Sum-rule bounds on the polarizability of trans-nitrous acid

trans-Nitrous acid, HONO, is a chain H–O–N–O′ with dihedral angle τ (0° is cis), with z pointing from O to N and H in the yz plane on the +y side. It has O–H = 0.97 Å, O–N = 1.40 Å, O′–N = 1.17 Å, ∠HON = 103°, ∠O′NO = 111° and τ = 180°. Ĥ is the Coulomb Hamiltonian of 8 electrons (16 more are frozen) in 8 orbitals: 1a″² 9a′² 2a″² 10a′² of Hartree–Fock (RHF) in aug-cc-pVDZ, and the 4 virtual combinations spanning their coupled response to an electric field along z. Its rounded integrals define a finite-basis problem, not the continuum one. Energies are in Eh, with totals counted from E(RHF) = −204.679 Eh. The Fock levels are 1a″ −0.689 (40% on N), 9a′ −0.624 (46% on O), 2a″ −0.529 (66% on O), 10a′ −0.460 (46% on O′), v₁ 0.195, v₂ 0.298, v₃ 0.408 and v₄ 0.618. Percentages are uncertified weights of orbitals on atoms and, below, of vectors in excitations i → a of the RHF determinant (only the largest are listed).

ψ is the lowest of 900 ¹A′ states (in Cs). An excited state n, at ω above it, has strength s = |⟨n|Z|ψ⟩|², where Z sums the electrons' coordinates. Bound α_zz = 2Σs/ω in atomic units, from the sums m_k = Σsωᵏ, which are expectation values in ψ, and a sharp floor under ω. Bounds are rounded outwards. Widths are taken from the printed bounds; other table entries, intermediate steps and diagnostics use unrounded values.

Z takes ψ into 899 excited ¹A′ states, as 41% 10a′ → v₂, 27% 2a″ → v₁ and 21% 9a′ → v₃. The lowest (65% 2a″ → v₁) has ω ≥ Δ = 0.392. Both ψ and Δ come from an untimed diagonalization, and are then verified. The sums are m₀ = 5.11180, m₁ = 3.09930, m₂ = 2.07193 and m₃ = 1.59791. Putting every ω at Δ gives Unsöld's α_zz ≤ 2m₀/Δ = 10.224/0.392 ≈ 26.1. The mean is a₁ = m₁/m₀ = 0.60630, so by convexity α_zz ≥ 10.224/0.60630 ≈ 16.8. With the variance b₁² = m₂/m₀ − a₁² ≈ 0.03772, the worst case is a 2×2 matrix with elements a₁, b₁ and a* that has one level at Δ. That needs a* = 0.392 + 0.03772/(0.60630 − 0.392) ≈ 0.5680, so α_zz ≤ 10.224/(0.60630 − 0.03772/0.5680) ≈ 19.0. From m₃ the true element is a₂ ≈ 1.166, and 10.224/(0.60630 − 0.03772/1.166) ≈ 17.81 is a lower bound again. In general the sums through m_2k fix k Lanczos steps, and α_zz = 2m₀/(a₁ − b₁²/(a₂ − b₂²/…)). As the derivatives of 1/ω alternate in sign, this is too low when cut off after a_k (Gauss), and too high when closed by the a* that puts a pole at Δ (Radau):
k | a_k | b_k | a* | α_zz ≥ | ≤ | width/middle
1 | 0.6063 | 0.1942 | 0.5680 | 16.8 | 19.0 | 12%
2 | 1.166 | 0.5279 | 0.8582 | 17.81 | 18.21 | 2.2%
3 | 1.713 | 0.6507 | 0.8874 | 17.977 | 18.057 | 0.44%
4 | 2.117 | 0.7804 | 0.8873 | 18.003 | 18.019 | 0.089%
5 | 2.196 | 1.034 | 1.209 | 18.0079 | 18.0122 | 0.024%

The 5 steps take 3 ms. At k = 2, Gauss puts the rounded strengths 4.655 at 0.545 and 0.456 at 1.227, and Radau 1.353 at 0.392, 3.631 at 0.652 and 0.128 at 1.587. The uncertified spectrum's main lines are 0.0753 at 0.392 (65% 2a″ → v₁), 3.42 at 0.503 (71% 10a′ → v₂) and 1.04 at 0.747 (92% 9a′ → v₃). Radau's pole at Δ gives 38% of its bound, but the real level only 2.1% of α_zz. The upper side has 50% of the unrounded slack. The oscillator strengths sum to 2m₁ = 6.20, against 8 active electrons.

For comparison, coupled Hartree–Fock with all electrons and all of aug-cc-pVDZ gives α_zz = 22.5 (uncertified). At a frequency ν < 0.392, 2/ω becomes 1/(ω − ν) + 1/(ω + ν). At k = 5, the ν² coefficient of α_zz lies in [62.86, 63.20], and α_zz(ν) in:
ν | k = 1 | k = 2 | k = 5
0.12 | [17.5, 20.4] | [18.68, 19.32] | [18.965, 18.977]
0.24 | [19.9, 26.8] | [21.9, 24.2] | [22.650, 22.735]
0.35 | [25.2, 67.0] | [29.8, 49.9] | [32.6, 34.6]

Changing O′–N from 1.17 Å, with new orbitals:
O′–N | Δ | m₀ | a₁ | b₁ | α_zz at k = 1 | at k = 5
1.40 Å | 0.307 | 4.849 | 0.5714 | 0.224 | [16.9, 20.7] | [19.353, 19.375]
1.60 Å | 0.213 | 4.848 | 0.5413 | 0.241 | [17.9, 24.8] | [22.12, 22.25]
1.90 Å | 0.148 | 4.546 | 0.5106 | 0.245 | [17.8, 28.5] | [20.98, 21.19]

So α_zz is higher at 1.60 Å than at any other value shown.